Heisenberg network of six spins with a mode that reaches two spins

With Pauli matrices X, Y, Z, and no cut-off on the quanta, whose energy is the unit,
H = h + a†a + gV(a + a†), g = 0.8,
h = X₁X₂ + Y₁Y₂ + Z₁Z₂ + X₁X₅ + Y₁Y₅ + Z₁Z₅ + X₂X₃ + Y₂Y₃ + Z₂Z₃ + X₂X₄ + Y₂Y₄ + Z₂Z₄ + X₂X₅ + Y₂Y₅ + Z₂Z₅ + X₂X₆ + Y₂Y₆ + Z₂Z₆ + X₃X₄ + Y₃Y₄ + Z₃Z₄ + X₃X₅ + Y₃Y₅ + Z₃Z₅ + X₄X₅ + Y₄Y₅ + Z₄Z₅ + X₅X₆ + Y₅Y₆ + Z₅Z₆,
V = Z₂ + Z₄.
Enclose the lowest energy E.

Bounds, which may include a small safety margin, are rounded outwards (lower ones down, upper ones up). Gaps come from the printed numbers.

h has the lowest level −10.000. With |A|² = A†A, dropping |a + gV|² leaves h − 0.64V² ≥ −11.510, where
V² = 2 + 2Z₂Z₄.
The bound ignores the commutators
C = [h, V] = −2i(X₁Y₂ − Y₁X₂ − X₂Y₃ + Y₂X₃ − X₂Y₅ + Y₂X₅ − X₂Y₆ + Y₂X₆ + X₃Y₄ − Y₃X₄ − X₄Y₅ + Y₄X₅),
D = [V, C] = −4(X₁X₂ + Y₁Y₂ + X₂X₃ + Y₂Y₃ + X₂X₅ + Y₂Y₅ + X₂X₆ + Y₂Y₆ + X₃X₄ + Y₃Y₄ + X₄X₅ + Y₄Y₅),
C†C = 48 − 8(Z₁Z₂ − X₁X₃ − Y₁Y₃ − X₁X₅ − Y₁Y₅ − X₁X₆ − Y₁Y₆ + Z₂Z₃ + Z₂Z₅ + Z₂Z₆ + Z₃Z₄ − X₃X₆ − Y₃Y₆ + Z₄Z₅ − X₅X₆ − Y₅Y₆) + 16(X₂X₄ + Y₂Y₄ + X₃X₅ + Y₃Y₅) + 8(X₁Y₂X₃Y₄ − X₁Y₂Y₃X₄ − Y₁X₂X₃Y₄ + Y₁X₂Y₃X₄ − X₁Y₂X₄Y₅ + X₁Y₂Y₄X₅ + Y₁X₂X₄Y₅ − Y₁X₂Y₄X₅ − X₂X₃Y₄Y₅ − X₂Y₃Y₄X₅ − Y₂X₃X₄Y₅ − Y₂Y₃X₄X₅ − X₂X₃Y₄Y₆ + X₂Y₃X₄Y₆ + Y₂X₃Y₄X₆ − Y₂Y₃X₄X₆ + X₂X₄Y₅Y₆ − X₂Y₄X₅Y₆ − Y₂X₄Y₅X₆ + Y₂Y₄X₅X₆) + 16(X₂Y₃X₄Y₅ + Y₂X₃Y₄X₅).

Eigenstates have ⟨[H, Va]⟩ = ⟨(C − V)a − gV²⟩ = 0. Adding cg times this and its adjoint turns the square into |a + g(1 − c)V − gcC|², and leaves h − g²[(1 + c²)V² − c(1 − c)D + c²C†C]. Its lowest level, a lower bound on E for any c, is at least −11.263 at c = 0.03, −11.143 at 0.05, −10.996 at 0.1, −11.078 at 0.15 and −11.483 at 0.2 (near the best of eleven values tried, 30 ms in all). For c = 0.1 the operator is
h − 0.6464V² + 0.0576D − 0.0064C†C = −1.6 + 0.7696(X₁X₂ + Y₁Y₂ + X₂X₃ + Y₂Y₃ + X₂X₅ + Y₂Y₅ + X₂X₆ + Y₂Y₆ + X₃X₄ + Y₃Y₄ + X₄X₅ + Y₄Y₅) + 1.0512(Z₁Z₂ + Z₂Z₃ + Z₂Z₅ + Z₂Z₆ + Z₃Z₄ + Z₄Z₅) − 0.0512(X₁X₃ + Y₁Y₃ + X₁X₆ + Y₁Y₆ + X₃X₆ + Y₃Y₆) + 0.9488(X₁X₅ + Y₁Y₅ + X₅X₆ + Y₅Y₆) + Z₁Z₅ + Z₃Z₅ + Z₅Z₆ + 0.8976(X₂X₄ + Y₂Y₄ + X₃X₅ + Y₃Y₅) − 0.2928Z₂Z₄ − 0.0512(X₁Y₂X₃Y₄ − X₁Y₂Y₃X₄ − Y₁X₂X₃Y₄ + Y₁X₂Y₃X₄ − X₁Y₂X₄Y₅ + X₁Y₂Y₄X₅ + Y₁X₂X₄Y₅ − Y₁X₂Y₄X₅ − X₂X₃Y₄Y₅ − X₂Y₃Y₄X₅ − Y₂X₃X₄Y₅ − Y₂Y₃X₄X₅ − X₂X₃Y₄Y₆ + X₂Y₃X₄Y₆ + Y₂X₃Y₄X₆ − Y₂Y₃X₄X₆ + X₂X₄Y₅Y₆ − X₂Y₄X₅Y₆ − Y₂X₄Y₅X₆ + Y₂Y₄X₅X₆) − 0.1024(X₂Y₃X₄Y₅ + Y₂X₃Y₄X₅).

The adiabatic bound works with the coordinate q = (a + a†)/2 instead. The zero-point energy of an oscillator of frequency κ gives a†a ≥ (1 − κ²)q² − (1 − κ)/2, and what is left can be minimized at each q. The lowest level of h + 1.6qV is concave in q, so it lies above its chords, and its slope is at most 3.2 in size. At q = 0, ±0.25, …, ±2 it is at least −10.001, −10.334, −10.737, −11.204, −11.727, −12.298, −12.907, −13.548, −14.214. With κ = 0.2 the worst piece is −9.443 − 2.284q + 0.96q² − 0.4, at q ≈ 1.190, so E ≥ −11.202. A finer and wider grid gives −11.198 at κ = 0.15, and a coherent state at q = 1.125 gives E ≤ −10.741.

Ritz gives −10.425 with 1 quantum, −10.628 with 2, −10.793 with 4 and −10.83183 with 8. From below, E ≥ x if every 64×64 pivot Fₙ = h + n − x − (n + 1)g²VFₙ₊₁⁻¹V is positive, where a completed square shows Fₙ ≥ n/2 for large n. With that and Ritz at 25 quanta, E is in [−10.8321557, −10.8321556] (0.1 s). Relative to the shift from h's level (≈ 0.832) the gaps are 81% (square), 20% (commutator) and 44% (adiabatic).

uncertified means | h | V² | D | C†C
lowest level at c = 0 | −9.79 | 2.69 | 14.96 | 47.34
at c = 0.1 | −9.66 | 2.85 | 13.94 | 47.25
Ritz state, with ⟨a†a⟩ ≈ 1.2 | −9.45 | 2.84 | 12.54 | 49.52

As g varies, with the lower bounds on the left:
g | square | commutator (c) | adiabatic (κ) | E | coherent state
0.2 | −10.081 | −10.046 (0.1) | −10.167 (0.82) | [−10.033, −10.032] | −10.023
0.4 | −10.335 | −10.193 (0.1) | −10.379 (0.6) | [−10.142, −10.141] | −10.103
0.6 | −10.795 | −10.482 (0.1) | −10.680 (0.4) | [−10.370, −10.369] | −10.292
0.8 | −11.510 | −10.996 (0.1) | −11.198 (0.15) | [−10.833, −10.832] | −10.741
1.2 | −13.919 | −13.318 (0.05) | −13.575 (0.05) | [−13.121, −13.120] | −13.086
1.6 | −17.823 | −17.270 (0.05) | −17.697 (0.05) | [−17.210, −17.209] | −17.197